Two electrons in an oblate quantum dot

Two electrons in a trap with frequencies 1, 1 and 3 have the relative Hamiltonian H = p² + ¼[x² + y² + 9z²] + λ/r on ℝ³, in oscillator units, with λ = 9. E₁ ≤ E₂ ≤ … are its triplet levels that are even in z, with angular momentum 3 about that axis.

Bounds, including ρ, are rounded outwards (lower ones down, upper ones up). Gaps come from the printed numbers.

At λ = 0, the levels 3(i + ½) + (j + 1), with i even and j = 3, 5, …, begin with 5.5 at (0, 3), 7.5 at (0, 5), 9.5 at (0, 7), 11.5 at (0, 9), 11.5 at (2, 3) and 13.5 at (0, 11). The tangent 9/r ≥ 13.5/3.37 − 4.5r²/3.37³ takes 0.4703 off each squared trap frequency, leaving modes 2.9206 and 0.7278. So E₁ ≥ 8.377 from 4.0059 + 0.5 × 2.9206 + 4 × 0.7278 and E₂ ≥ 9.833 from 4.0059 + 0.5 × 2.9206 + 6 × 0.7278.

Trial functions are rᵏ Y(l, m = 3) exp(−0.425r²), with θ the angle from the z axis and |l| ≤ k ≤ D. H sends rᵏ to [l(l + 1) − k(k + 1)]rᵏ⁻² + λrᵏ⁻¹ + (1.7k + 2.55)rᵏ + (−0.4725 + 2 cos²θ)rᵏ⁺², and between l = 3, 5 and 7, cos²θ has diagonal 1/9, 41/117, 93/221 and couplings √(16/891) and √(72/1859).

Levels rise with λ, and if Eₙ₊₁ ≥ ρ, a state with mean η < ρ and variance σ² proves Eₙ ≥ η − σ²/(ρ − η). So start from E₆ ≥ 13.5, and raise λ while the Ritz value of E₅ (D = 28) stays under that.
λ | Ritz values just below η | η − σ²/(ρ − η) | from here on
5.75 | 7.55, 9.44, 11.35, 13.27 | 13.4097 − (2.1×10⁻⁶)/(13.5 − 13.4097) | E₅ ≥ 13.409
6 | 7.63, 9.52, 11.43 | 13.3494 − 0.00016/(13.409 − 13.3494) | E₄ ≥ 13.346

At λ = 9, take ρ = 13.346. On the lowest three Ritz vectors, each negative eigenvalue μ of H − ρ against (H − ρ)² gives one of Lehmann's lower bounds ρ + 1/μ, from E₃ down. E₁'s gap is relative to its Coulomb shift 3.11.
D | functions | E₃ | E₂ | E₁ | σ² for E₁ | gap | time
6 | 6 | [9.78, 16.36] | [7.72, 11.86] | ≤ 8.952 | 2.2 | – | 10 ms
8 | 12 | [10.44, 13.95] | [8.50, 10.96] | ≤ 8.692 | 0.81 | – | 10 ms
12 | 30 | [10.75, 12.58] | [9.43, 10.51] | [8.582, 8.611] | 0.053 | 0.93% | 20 ms
16 | 56 | [12.06, 12.36] | [10.452, 10.466] | [8.60700, 8.60738] | 0.0017 | 0.012% | 30 ms
24 | 132 | [12.34019, 12.34083] | [10.464138, 10.464150] | [8.60731324, 8.60731338] | 6.4×10⁻⁷ | 4.5×10⁻⁶% | 80 ms
32 | 240 | [12.34080819, 12.34080858] | [10.464148382, 10.464148387] | [8.607313362, 8.607313363] | 1.2×10⁻¹⁰ | 3.2×10⁻⁸% | 0.19 s
For E₁ alone, ρ = 9.833 would have served too. E₁'s trial state has weights 0.8075, 0.1555, 0.0307, 0.0053, 0.0008, 0.0001 in l = 3, 5, 7, 9, 11, 13, and under 0.0001 in each other l.